Ground-state bootstrap of a loop of three Josephson junctions

Superconducting islands 1 and 2 and the ground, 0, are joined by the junctions 1–0 (two pairs at a time), 1–2 (flux phase π/2) and 2–0. A junction of the default area, 1, has capacitance C and Josephson energy 15, in units of e²/2C. H = 4nᵀc⁻¹n + V, where c is the capacitance matrix in units of C, nⱼ = −i ∂/∂φⱼ counts Cooper pairs, with no cut-off, and
  V = −15 cos φ₂ − 15 cos 2φ₁ + 15 sin(φ₁ − φ₂).
Bound the ground energy E₀ on both sides.

Bounds are rounded outwards (lower ones down, upper ones up). Gaps and growth factors come from the printed numbers.

Here c = [2, −1; −1, 2], so the charging energy is (8n₁² + 8n₁n₂ + 8n₂²)/3. The ground state is invariant under (φ₁, φ₂) → (−φ₁ + π, −φ₂). For an angle θ, write i[H, θ] = 2κm with [θ, m] = i, and V′ = i[m, V]. The stationarity of m sin tθ is the recursion 2κt⟨m cos tθ m⟩ = ⟨V′ sin tθ⟩ − ½κt³⟨cos tθ⟩. For instance, at t = 1:
  θ = 2φ₁: κ = 32/3, m = 0.5n₁ + 0.25n₂, V′ = 3.75 sin φ₂ + 15 sin 2φ₁ + 3.75 cos(φ₁ − φ₂)
    ⟨m cos θ m⟩ = (180 − 128⟨cos 2φ₁⟩ + 45⟨sin(φ₁ + φ₂)⟩ − 45⟨cos(2φ₁ + φ₂)⟩ + 45⟨cos(2φ₁ − φ₂)⟩ − 180⟨cos 4φ₁⟩ + 45⟨sin(3φ₁ − φ₂)⟩)/512
  θ = φ₁ − φ₂: κ = 8/3, m = 0.5n₁ − 0.5n₂, V′ = −7.5 sin φ₂ + 15 sin 2φ₁ + 15 cos(φ₁ − φ₂)
    ⟨m cos θ m⟩ = (45⟨cos φ₁⟩ + 90⟨cos(φ₁ + φ₂)⟩ − 16⟨cos(φ₁ − φ₂)⟩ − 45⟨cos(φ₁ − 2φ₂)⟩ − 90⟨cos(3φ₁ − φ₂)⟩ + 90⟨sin(2φ₁ − 2φ₂)⟩)/64
  θ = φ₂: κ = 8/3, m = 0.5n₁ + n₂, V′ = 15 sin φ₂ + 15 sin 2φ₁ − 7.5 cos(φ₁ − φ₂)
    ⟨m cos θ m⟩ = (90 − 45⟨sin φ₁⟩ − 16⟨cos φ₂⟩ − 90⟨cos 2φ₂⟩ − 90⟨cos(2φ₁ + φ₂)⟩ + 90⟨cos(2φ₁ − φ₂)⟩ + 45⟨sin(φ₁ − 2φ₂)⟩)/64

For a real periodic F, H is the local energy ε = (H exp F)/exp F plus a positive form in the operators ∂ⱼ − ∂ⱼF. Take
  F = 0.9 cos φ₂ + 0.7 cos 2φ₁ − 0.9 sin(φ₁ − φ₂)
  ∂₁F = −1.4 sin 2φ₁ − 0.9 cos(φ₁ − φ₂)
  ∂₂F = −0.9 sin φ₂ + 0.9 cos(φ₁ − φ₂)
  ε = (−358 + 81 sin φ₁ − 945 cos φ₂ − 565 cos 2φ₁ − 126 sin(φ₁ + φ₂) + 945 sin(φ₁ − φ₂) + 81 cos 2φ₂ + 126 cos(2φ₁ + φ₂) − 126 cos(2φ₁ − φ₂) − 81 sin(φ₁ − 2φ₂) + 196 cos 4φ₁ − 126 sin(3φ₁ − φ₂) − 81 cos(2φ₁ − 2φ₂))/75
A sum of squares proves ε ≥ −27.4, so E₀ ≥ −27.4. With more harmonics,
  F = 1.29 cos φ₂ + 0.67 cos 2φ₁ + 0.15 sin(φ₁ + φ₂) − 1.32 sin(φ₁ − φ₂) + 0.01 cos(2φ₁ + φ₂) + 0.16 cos(2φ₁ − φ₂) − 0.04 cos 4φ₁
  ε = (−53727 + 5022 sin φ₁ − 93802 cos φ₂ − 55128 cos 2φ₁ − 8688 sin(φ₁ + φ₂) + 92130 sin(φ₁ − φ₂) + 16545 cos 2φ₂ + 588 sin 3φ₁ + 19454 cos(2φ₁ + φ₂) − 7606 cos(2φ₁ − φ₂) + 5673 sin(φ₁ + 2φ₂) − 16308 sin(φ₁ − 2φ₂) + 5252 cos 4φ₁ + 8142 sin(3φ₁ + φ₂) − 18408 sin(3φ₁ − φ₂) − 159 cos(2φ₁ + 2φ₂) − 17424 cos(2φ₁ − 2φ₂) − 1394 cos(4φ₁ + φ₂) + 8496 cos(4φ₁ − φ₂) + 135 sin(3φ₁ + 2φ₂) − 6336 sin(3φ₁ − 2φ₂) − 4288 cos 6φ₁ − 720 sin(5φ₁ + φ₂) + 2112 sin(5φ₁ − φ₂) + 7 cos(4φ₁ + 2φ₂) + 768 cos(4φ₁ − 2φ₂) − 80 cos(6φ₁ + φ₂) − 768 cos(6φ₁ − φ₂) + 256 cos 8φ₁)/7500
Now ε ≥ −25.12, so E₀ ≥ −25.12.

At level L, an operator O combines products of up to L of V's exponentials, and of up to L − 1 with one nⱼ. Every state has ⟨O†O⟩ ≥ 0, and the ground state is stationary and has ⟨O†[H, O]⟩ ≥ 0 too. The least and greatest ⟨H⟩ that they allow bound E₀, by exactly checked semidefinite duals. The gap is from the lower bound to the best trial energy, relative to the zero-point energy, E₀ − min V ≈ 12.9.

L | operators | lower, from ⟨O†O⟩ alone | lower | upper | gap | seconds
1 | 9 | −32.3 | −32.0 | none | 0.60 | 0.05
2 | 39 | −24.35 | −24.243 | −21.6 | 0.0014 | 0.5
3 | 103 | −24.244 | −24.22531 | −23.89 | 2.6×10⁻⁵ | 14

Trial states give E₀ ≤ −22.9 (a product state) and E₀ ≤ −24.22497 (all |nⱼ| ≤ 15). With constraints left out at level 2:

restriction | lower | distance from the best trial energy grows by
only multiples of one term's angle | −24.38 | ×8.6
⟨O†[H, O]⟩ ≥ 0 only at level 1, stationarity kept | −24.35 | ×6.9
no product of two exponentials | −25.5 | ×71
no new operator uses 2φ₁ | −24.72 | ×27
no new operator uses φ₁ − φ₂ | −24.41 | ×10

The constraints bound other means too. The last two columns are uncertified.

mean of | certified at level 2, with ⟨H⟩ ≤ the trial energy | an optimum of ⟨O†O⟩ ≥ 0 at level 1 | product state
cos 2φ₁ | [0.598, 0.637] | 0.73 | 0.67
sin(φ₁ − φ₂) | [−0.6901, −0.6818] | −0.89 | −0.60
cos φ₂ | [0.6818, 0.6901] | 0.89 | 0.70
n₁² | [1.47, 1.62] | 1.45 | 1.50
n₁n₂ | [−0.575, −0.556] | −0.57 | 0 within 10⁻⁴
n₂² | [1.120, 1.141] | 1.14 | 0.96

The harmonic approximation min V + ½Σω, with min V ≈ −37.080 and ω ≈ 9.57, 18.26, gives −23.165, which is provably too high.